Young-diagram inequalities for the SU(4) ladder with unequal diagonals

For each n ∈ ℤ, the sites aₙ and bₙ have four states (colours), P swaps two sites, and

H = Σₙ [4 [P(aₙ, aₙ₊₁) + P(bₙ, bₙ₊₁)] + 6 P(aₙ, bₙ) + 3 P(aₙ, bₙ₊₁) + 2 P(bₙ, aₙ₊₁)].

Bound the ground-state energy per cell, e, in exact rationals.

Bounds are rounded outwards (lower ones down, upper ones up), but values after ≈ are rounded to the nearest. The gap and percentages come from the printed bounds.

Averaged over n, let x = ⟨P(aₙ, aₙ₊₁) + P(bₙ, bₙ₊₁)⟩/2, y = ⟨P(aₙ, bₙ)⟩, z = ⟨P(aₙ, bₙ₊₁)⟩ and u = ⟨P(bₙ, aₙ₊₁)⟩, so that e = 8x + 6y + 3z + 2u. A block here is two groups of sites, with one coupling inside each and one between them. The sum P(A) of all swaps in a group equals Σ(column − row) over the boxes of its Young diagram, which has at most four rows and is written by row lengths. The swaps across are P(A; B) = P(A ∪ B) − P(A) − P(B), and α⊗β → γ gives the diagrams of A, B and A ∪ B. A block's lowest level, averaged over its images under the lattice's symmetries, is a linear inequality on the means, and a linear program combines these.

Single bonds give x ≥ −1, y ≥ −1, z ≥ −1 and u ≥ −1, so e ≥ −8 − 6 − 3 − 2 = −19. Such blocks of three or four gain nothing in x, y, z and u alone.

Blocks of five sites:
- P(a₁, b₁, a₂, b₃; b₂) is least for [211]⊗[1] → [2111], at −5 + 2 = −3, so 2x + y + z ≥ −3 (the last optimum had −4).
- P(a₁, b₁, b₂, a₃; a₂) is least for [211]⊗[1] → [2111], at −5 + 2 = −3, so 2x + y + u ≥ −3 (was −4).
- P(a₁, b₁, a₃; a₂, b₂) is least for [21]⊗[11] → [2111], at −5 − 0 + 1 = −4, so 3x + z + 2u ≥ −4 (was −6).
Then e = (7/3)(2x + y + z) + (2/3)(2x + y + u) + (2/3)(3x + z + 2u) + 3y ≥ −7 − 2 − 8/3 − 3 = −44/3 ≈ −14.6667. An optimal point is x = −2/3, y = −1, z = −2/3, u = −2/3.

Blocks of up to six sites:
- 2P(b₁, a₂; a₁) − P(b₁, a₂) is least for [11]⊗[1] → [111], at 2(−3 + 1) − (−1) = −3, tied with [2]⊗[1] → [21], so 2x + 2y − u ≥ −3.
- P(a₁, b₁, a₃, b₃; a₂, b₂) is least for [211]⊗[2] → [2211], at −5 + 2 − 1 = −4, tied with [22]⊗[11] → [2211], [22]⊗[2] → [222] and [31]⊗[11] → [3111], so 2x + z + u ≥ −2 (was −8/3).
Then e = (2x + 2y − u) + 3(2x + z + u) + 4y ≥ −3 − 6 − 4 = −13. An optimal point is x = −5/9, y = −1, z = −7/9, u = −1/9.

Bring in the uncoupled p = ⟨P(aₙ, aₙ₊₂) + P(bₙ, bₙ₊₂)⟩/2 and q = ⟨P(aₙ, bₙ₊₂)⟩, which must cancel in the end:
- 2P(b₁, b₂; a₁) − P(b₁, b₂) is least for [11]⊗[1] → [111], at 2(−3 + 1) − (−1) = −3, tied with [2]⊗[1] → [21], so −x + 2y + 2z ≥ −3.
- 3P(a₁, b₂, a₃; a₂) − P(a₁, b₂, a₃) is least for [111]⊗[1] → [1111], at 3(−6 + 3) − (−3) = −6, tied with [21]⊗[1] → [211] and [3]⊗[1] → [31], so 6x + 3y − z − u − p ≥ −6.
- 2P(a₁, a₂, b₂, b₃; b₁, a₃) + 3P(a₁, a₂, b₂, b₃) is least for [1111]⊗[11] → [2211], at 2(−5 + 6 + 1) + 3×(−6) = −14, tied with [1111]⊗[2] → [3111] and [211]⊗[2] → [2211], so 10x + 7y + 6z + 4u + 4p + 3q ≥ −14.
- 2P(a₁, b₃; a₂) − P(a₁, b₃) is least for [11]⊗[1] → [111], at 2(−3 + 1) − (−1) = −3, tied with [2]⊗[1] → [21], so 2x + 2z − q ≥ −3.
Then e = (1/11)(−x + 2y + 2z) + (9/22)(6x + 3y − z − u − p) + (9/88)(10x + 7y + 6z + 4u + 4p + 3q) + 2(2x + z + u) + (27/88)(2x + 2z − q) + (31/8)y ≥ −3/11 − 27/11 − 63/44 − 4 − 81/88 − 31/8 = −285/22 ≈ −12.9545. An optimal point is x = −6/11, y = −1, z = −17/22, u = −3/22, p = 7/11, q = 4/11.

All two-group blocks of up to six among seven consecutive sites (ordered a₁, b₁, a₂, …), with 9 unknowns, stay at −285/22. The uncoupled p and q were picked with hindsight, by trying subsets of the means in this program's certificate.

From above, take products of antisymmetrized blocks. A swap is −1 inside one, and between blocks its mean is the chance of equal colours. Periods of 1, 2, 3 and 4 cells were searched.
- Single sites, repeated every two cells: give colour 1 to a₁, colour 2 to b₁, colour 3 to a₂ and colour 4 to b₂. Then x = 0, y = 0, z = 0 and u = 0, so e ≤ 0.
- Pairs, repeated every two cells: antisymmetrize a₁b₁ in colours {1, 2} and a₂b₂ in colours {3, 4}. Then x = 0, y = −1, z = 0 and u = 0, so e ≤ −6.
- Up to four sites, repeated every two cells: antisymmetrize a₁b₁a₂b₂ in a singlet. Then x = (−2×1 + 2×1/4)/4 = −3/8, y = −1, z = (−1 + 1/4)/2 = −3/8 and u = (−1 + 1/4)/2 = −3/8, so e ≤ −87/8 = −10.875.

Numerically, weighted clusters of 8 sites certify e ≥ −12.553 (4 s), and a matrix-product state of bond dimension 32 certifies e ≤ −11.386 (4 s). The gap between the rational bounds −285/22 and −87/8 is 2.08, about 13% of the best upper bound's depth below the infinite-temperature energy of 4.75.

The matrix-product state has x = −0.438, y = −0.992, z = −0.419, u = −0.338, p = 0.353 and q = 0.374 (uncertified).

With coupling J on the u bonds, e = 8x + 6y + 3z + Ju. Keep to coupled pairs. Other blocks then matter too:
- 2P(a₁, b₂; b₁) − P(a₁, b₂) is least for [11]⊗[1] → [111], at 2(−3 + 1) − (−1) = −3, tied with [2]⊗[1] → [21], so 2x + 2y − z ≥ −3.
- 2P(a₁, a₂; b₁) − P(a₁, a₂) is least for [11]⊗[1] → [111], at 2(−3 + 1) − (−1) = −3, tied with [2]⊗[1] → [21], so −x + 2y + 2u ≥ −3.

J | optimal x, y, z, u | e ≥
0 to 2 | −5/9, −1, −7/9, −1/9 | −115/9 − (1/9)J
2 to 7/2 | −2/3, −1, −1/3, −1/3 | −37/3 − (1/3)J
7/2 to 8 | −5/9, −1, −1/9, −7/9 | −97/9 − (7/9)J
8 to 24 | −3/5, −4/5, 1/5, −1 | −9 − J